Barta's bound for the XXZ model on an icosahedron

For 12 spins 1/2, H = Σ (−SᵢˣSⱼˣ − SᵢʸSⱼʸ + 0.5 SᵢᶻSⱼᶻ) over 30 bonds: the path 1–2–…–12, 1–3, 1–6, 1–10, 1–12, 2–4, 2–9, 2–10, 3–5, 3–6, 4–8, 4–9, 5–7, 5–8, 6–12, 7–11, 7–12, 8–11, 9–11, 10–12. Bound the lowest energy E with total Sᶻ = 0, and the step from E to the lowest energy with Sᶻ = 1.

Bounds are rounded outwards (lower ones down, upper ones up) unless marked “about”. Errors and the step's range come from the printed bounds.

Every exchange element is −1/2, though the graph has odd loops, so E ≥ min Hψ/ψ for any ψ > 0 on the 924 configurations with 6 spins down. If a counts antiparallel bonds, ψ = 1 has Hψ/ψ = 3.75 − 0.75a. As a is at most 20 and averages 30×2×6×6/(12×11) = 180/11, −11.25 ≤ E ≤ −8.522.

Take ψ = tᵃ with t = 1.11. Exchanging an antiparallel bond's spins adds −½t^(the change in a) to the diagonal energy. The worst configuration at each a:
a | configurations | down spins of the worst | Hψ/ψ
20 | 72 | {1,3,4,7,8,10} | −1.25 − ½(6 + 12t⁻² + 2t⁻⁴) ≥ −9.779
18 | 340 | {1,2,6,7,8,9} | −0.75 − ½(18) ≥ −9.750
16 | 300 | {1,2,3,4,7,8} | −0.25 − ½(t⁴ + 6t² + 6 + 2t⁻² + t⁻⁴) ≥ −8.847
14 | 120 | {1…5,7} | 0.25 − ½(3t⁴ + 6t² + 2 + 2t⁻² + t⁻⁴) ≥ −7.865
12 | 80 | {1,2,3,5,6,7} | 0.75 − ½(6t⁴ + 4t² + 2) ≥ −7.269
10 | 12 | {1…6} | 1.25 − ½(10t⁴) ≥ −6.341
So E ≥ −9.779.

For comparison, a star of d bonds with Sᶻ = m has its lowest level at −Δ/4 − ½√((d+1)²/4 + (Δ² − 1)m²) if |m| ≤ (d − 1)/2, where Δ = 0.5 is the zz coupling. Its polarized states, at Δd/4, lie higher. H is half the sum of the stars of 5 bonds around every site, with the minima −0.125 − 6/4, so E ≥ ½(−12×1.625) = −9.75.

The eigenvector certifies −9.09975 ≤ E ≤ −9.09974. Barta's and Rayleigh's bounds, each optimized, with parameters counted after symmetry and errors relative to that upper end:
  tᵃ (1 parameter): −9.751 (7.2%) and −9.084 (0.17%)
  + pairs at distance 2 (2 parameters): −9.236 (1.5%) and −9.0981 (0.018%)
  + all pairs (2 parameters): −9.236 (1.5%) and −9.0981 (0.018%)
Rayleigh's best t is about 1.184, and at its unrounded value Barta's bound is about −9.751.

With 5 spins down, such functions give [−8.812, −8.72683]. So by them alone the step lies between −8.812 + 9.0981 = 0.2861 and −8.72683 + 9.236 = 0.50917. That sector's eigenvector certifies [−8.72757, −8.72756], and the two eigenvectors narrow the difference to [0.37217, 0.37219].